Ising chain, with J₁, J₃, K and h

An infinite chain has spins σ = ±1. The energy is the sum over i of w = J₁σᵢ₋₁σᵢ + J₃σᵢ₋₃σᵢ + Kσᵢ₋₃σᵢ₋₁σᵢ − hσᵢ. Bound the least energy per site, E₀, over all sequences, for (J₁, J₃, K, h) = (1, 1, 2, 1) and (2, −3, 1, 1).

A sequence is a walk v → v′ on 8 states, the last three symbols, and w(x) is the cost of appending x. For any function u, u(v′) − u(v) telescopes, so E₀ ≥ min [w + u(v′) − u(v)] over all steps. Any cycle's mean cost is an upper bound, and the best u reaches the minimum mean cycle.

For (1, 1, 2, 1), no step is cheaper than appending − to +++, so E₀ ≥ −1 − 1 − 2 + 1 = −3. Let fₖ(v) = min [w + fₖ₋₁(v′)], with f₀ = 0, be the least cost of k steps from v.

v | w(+) | w(−) | f₁ | f₂ | f₃ | f₄ | f₅ | f₆
+++ | 3 | −3 | −3 | −6 | −9 | −10 | −13 | −14
++− | −3 | 3 | −3 | −6 | −7 | −10 | −11 | −14
+−+ | 3 | −3 | −3 | −4 | −7 | −8 | −11 | −14
+−− | −3 | 3 | −3 | −6 | −9 | −12 | −15 | −18
−++ | −3 | 3 | −3 | −6 | −9 | −12 | −13 | −16
−+− | −1 | 1 | −1 | −4 | −5 | −8 | −11 | −14
−−+ | −3 | 3 | −3 | −6 | −9 | −12 | −15 | −16
−−− | −1 | 1 | −1 | −4 | −7 | −10 | −13 | −16

Cutting the walk into free pieces of k steps gives E₀ ≥ min fₖ/k = −3, −3, −3, −3, −3, −3. Karp's algorithm finds the cycle (+++−+−−), which gives E₀ ≤ −17/7, leaving gaps of 11%, 11%, 11%, 11%, 11%, 11%. Gaps are relative to the full range of the energy per site, from the minimum to the maximum mean cycle, 38/7. Take u = min [fₖ + (17/7)k] over k = 0 to 6. Then no excess Δ = w + u(v′) − u(v) + 17/7 is negative:

v | u | Δ(+) | Δ(−)
+++ | −12/7 | 38/7 | 0
++− | −8/7 | 0 | 22/7
+−+ | −4/7 | 26/7 | 0
+−− | −24/7 | 0 | 52/7
−++ | −16/7 | 0 | 46/7
−+− | 0 | 6/7 | 0
−−+ | −20/7 | 0 | 58/7
−−− | −10/7 | 0 | 24/7

Δ vanishes along +−− → −−+ → −++ → +++ → ++− → +−+ → −+− → +−−, which repeats (+++−+−−), so E₀ = (−J₁ − J₃ − 7K − h)/7 = −17/7. No other cycle ties. A cheapest fault, …(+++−+−−) +++−+−+−− (+++−+−−)…, pays 6/7 on −+− → +−+. Now vary h ≥ 0 alone. As E₀ is concave, certificates at the crossings and limits (not shown) prove the whole table.

a ground state | E₀ | range
(+++−+−−) | (−16 − h)/7 | 0 ≤ h ≤ 18/5
(+++−) | (−2 − h)/2 | 18/5 ≤ h ≤ 10
(+) | 4 − h | h ≥ 10

For (2, −3, 1, 1), no step is cheaper than appending + to ++−, so E₀ ≥ −2 − 3 − 1 − 1 = −7.

v | w(+) | w(−) | f₁ | f₂ | f₃ | f₄
+++ | −1 | 1 | −1 | −6 | −7 | −10
++− | −7 | 7 | −7 | −8 | −11 | −18
+−+ | −1 | 1 | −1 | −4 | −11 | −12
+−− | −7 | 7 | −7 | −10 | −11 | −18
−++ | 3 | −3 | −3 | −10 | −11 | −14
−+− | 1 | −1 | −1 | −8 | −11 | −12
−−+ | 3 | −3 | −3 | −4 | −11 | −14
−−− | 1 | −1 | −1 | −2 | −3 | −10

So E₀ ≥ min fₖ/k = −7, −5, −11/3, −9/2. Karp's algorithm finds the cycle (++−), which gives E₀ ≤ −11/3, leaving gaps of 45%, 18%, 0, 11%. Gaps are relative to the full range, 22/3. Take u = min [fₖ + (11/3)k] over k = 0 to 4. Then no excess Δ = w + u(v′) − u(v) + 11/3 is negative:

v | u | Δ(+) | Δ(−)
+++ | 0 | 8/3 | 4/3
++− | −10/3 | 0 | 32/3
+−+ | 0 | 0 | 4
+−− | −10/3 | 0 | 14
−++ | −8/3 | 28/3 | 0
−+− | −2/3 | 16/3 | 0
−−+ | 0 | 4 | 0
−−− | 0 | 14/3 | 8/3

Δ vanishes along ++− → +−+ → −++ → ++−, which repeats (++−), so E₀ = (3J₃ + K − J₁ − h)/3 = −11/3. The only other such cycle, (+−−), shares no state with it, so there is no residual entropy. Now vary K alone.

a ground state | E₀ | range
(+) | K − 2 | K ≤ −3
(++−) | (K − 12)/3 | −3 ≤ K ≤ 1
(+−−) | (−10 − K)/3 | 1 ≤ K ≤ 5
(−) | −K | K ≥ 5